Bounds on the magnetization curve of the spin-1 Heisenberg antiferromagnet on the ruby lattice with centred squares, J = (1, 1, 1)

Spins 1 sit on the infinite ruby lattice with centred squares. Its 2D cell has nine sites (A1 to A6, B1 to B3), and A4(0,1) is A4 shifted by (0,1) cells. Each cell's 24 bonds form three symmetry classes:
class 1, J₁ = 1: A1–A3, A1–A5, A2–A4, A2–A6, A3–A5, A4–A6 (making triangles)
class 2, J₂ = 1: A1–A2, A1–A4(0,1), A2–A3(−1,0), A3–A6(0,1), A4–A5(−1,0), A5–A6 (making hexagons)
class 3, J₃ = 1: A1–B1, A1–B2, A2–B1, A2–B3(−1,0), A3–B2, A3–B3, A4–B2(0,−1), A4–B3(−1,0), A5–B1, A5–B3, A6–B1, A6–B2(0,−1) (spokes, making a connected net)
H = Σ J Sᵢ·Sⱼ − h Σ Sᶻᵢ counts each bond once, with ħ = 1. Bound the ground-state energy per site e at every h ≥ 0, and the field h* at which all spins become polarized.

Decimal bounds and ranges are rounded outwards (lower ends down, upper ends up). Gaps and the trial energy's size come from the rounded bounds.

Let c₁, c₂, c₃ be the mean of ⟨S·S⟩ over each class, and m that of ⟨Sᶻ⟩, which by site letter is m = (2/3)m(A) + (1/3)m(B). Then e = (2/3)c₁ + (2/3)c₂ + (4/3)c₃ − hm. A piece with total spin T has Tᶻ ≤ T, so any rising line under its levels, plotted against T, is an operator inequality in Tᶻ. Averaged over the piece's symmetry copies, it holds for these means in any state. S₁, S₂, … are a piece's spins as listed, and a sum of spins shares its letter with its quantum number.

The bond A1–A3 has levels −2, −1, 1 at T = 0, 1, 2, so c₁ ≥ max[−2, 2m(A) − 2, 4m(A) − 3].
The bond A1–A2 likewise gives c₂ ≥ max[−2, 2m(A) − 2, 4m(A) − 3].
The bond A1–B1 likewise gives c₃ ≥ max[−2, m(A) + m(B) − 2, 2m(A) + 2m(B) − 3].
(a) On the triangle {A1, A5, B1}, T = S₁+S₂+S₃ gives S₁·S₂ + S₁·S₃ + S₂·S₃ = (1/2)T(T+1) − 3. Its lowest level for each T is −3, −2, 0, 3 at T = 0, 1, 2, 3, and Tᶻ averages to 2m(A) + m(B). So
  c₁ + 2c₃ ≥ max[−3, 2m(A) + m(B) − 3, 4m(A) + 2m(B) − 4, 6m(A) + 3m(B) − 6].
(b) On the bow tie {A1, A2, B1, B2, A4(0,1)}, K = S₂+S₃, L = S₄+S₅, M = K+L and T = S₁+M give 2S₁·M + S₄·S₅ + S₂·S₃ = T(T+1) − M(M+1) + (1/2)L(L+1) + (1/2)K(K+1) − 6. Its lowest level for each T is −7, −8, −8, −8, 0, 10 at T = 0, 1, 2, 3, 4, 5, and Tᶻ averages to 3m(A) + 2m(B). So
  4c₂ + 6c₃ ≥ max[−8, 24m(A) + 16m(B) − 32, 30m(A) + 20m(B) − 40].
(c) The triangle {A1, A3, A5} has the levels of (a), and Tᶻ averages to 3m(A). So
  3c₁ ≥ max[−3, 3m(A) − 3, 6m(A) − 4, 9m(A) − 6].
(d) The triangle {A1, A2, B1} has the levels of (a), and Tᶻ averages to 2m(A) + m(B). So
  c₂ + 2c₃ ≥ max[−3, 2m(A) + m(B) − 3, 4m(A) + 2m(B) − 4, 6m(A) + 3m(B) − 6].

Minimizing e under these, with c₁ ≤ 1, c₂ ≤ 1, c₃ ≤ 1, |m(A)| ≤ 1 and |m(B)| ≤ 1, gives a broken line:
h | optimal c₁, c₂, c₃ | optimal m(A), m(B) | e ≥
0 to 1/2 | −1, −1/2, −1 | −1/2, 1 | −7/3
1/2 to 2 | −1, −1, −2/3 | 0, 2/3 | −20/9 − (2/9)h
2 to 5 | −1, −2, 0 | 0, 1 | −2 − (1/3)h
5 to 6 | −2/3, −2/3, 0 | 1/3, 1 | −8/9 − (5/9)h
6 to 8 | −1/3, −1/3, 1/6 | 1/2, 1 | −2/9 − (2/3)h
8 to 9 | 0, 0, 1/2 | 2/3, 1 | 2/3 − (7/9)h
above 9 | 1, 1, 1 | 1, 1 | 8/3 − h
As e is concave in h, and its slope is at least −1, only the corners need proof, each by a positive combination of the inequalities. For example:
  h = 0: e = (1/6)(c₁ + 2c₃) + (1/3)(2c₂ + 3c₃) + (1/2)c₁ ≥ −1/2 − 4/3 − 1/2 = −7/3
  h = 5: e = (1/3)(−m(B)) + (2/3)(c₁ − m(A)) + (2/3)(c₂ + 2c₃ − 4m(A) − 2m(B)) ≥ −1/3 − 2/3 − 8/3 = −11/3
  h = 9: e = (−m(B)) + (2/3)(c₁ − 3m(A)) + (2/3)(c₂ + 2c₃ − 6m(A) − 3m(B)) ≥ −1 − 4/3 − 4 = −19/3

Trial states give upper bounds. In the cone state the spins have azimuth 0° at A1, 120° at A2, 240° at A3, 240° at A4, 120° at A5, 0° at A6, 240° at B1, 120° at B2, 0° at B3 in every cell, and one polar angle θ. So e ≤ −(4/3) sin²θ + (8/3) cos²θ − h cos θ, which is least at cos θ = (1/8)h, up to 1.
State 1 has all spins up: c₁ = 1, c₂ = 1, c₃ = 1 and m = 1, so e ≤ 8/3 − h.

The pieces are added one at a time below. Gaps are relative to 1.333, the size of the trial energy at h = 0. The last column is what the inequalities allow once e is at most the trial energy, before that is rounded.
h | e ≥ from bonds | with (a) | with (b) | with (c) | with (d) | e ≤ | gap | m over its saturated value
0 | −5.334 | −3.334 | −2.834 | −2.334 | −2.334 | −1.333 (cone) | 75% | ≤ 0.47
2 | −5.334 | −3.334 | −3.334 | −2.863 | −2.667 | −1.583 (cone) | 81% | ≤ 0.66
4 | −5.334 | −4.000 | −4.000 | −3.765 | −3.334 | −2.333 (cone) | 75% | ≤ 0.80
6 | −6.000 | −4.667 | −4.667 | −4.667 | −4.223 | −3.583 (cone) | 48% | 0.22 to 0.92
8 | −6.667 | −6.000 | −6.000 | −6.000 | −5.556 | −5.333 (state 1) | 17% | 0.55 to 1.00

Above h = 9 the lower bound equals the polarized state's energy, so h* ≤ 9. The cone is lower than that state up to h = 8. Small tilts εu, with u = 6, −4, −4, −4, −4, 6, −1, −1, 0 on A1, A2, A3, A4, A5, A6, B1, B2, B3 and reversed with each step along the first axis, do better. As Σ(uᵢ − uⱼ)² is 400, 528 and 296 by class, they change a cell's energy by ε²/2 times hΣSᵢuᵢ² − ΣJSᵢSⱼ(uᵢ − uⱼ)² = 138h − 1224, which is negative for h < 204/23. So 8.869 ≤ h* ≤ 9.000.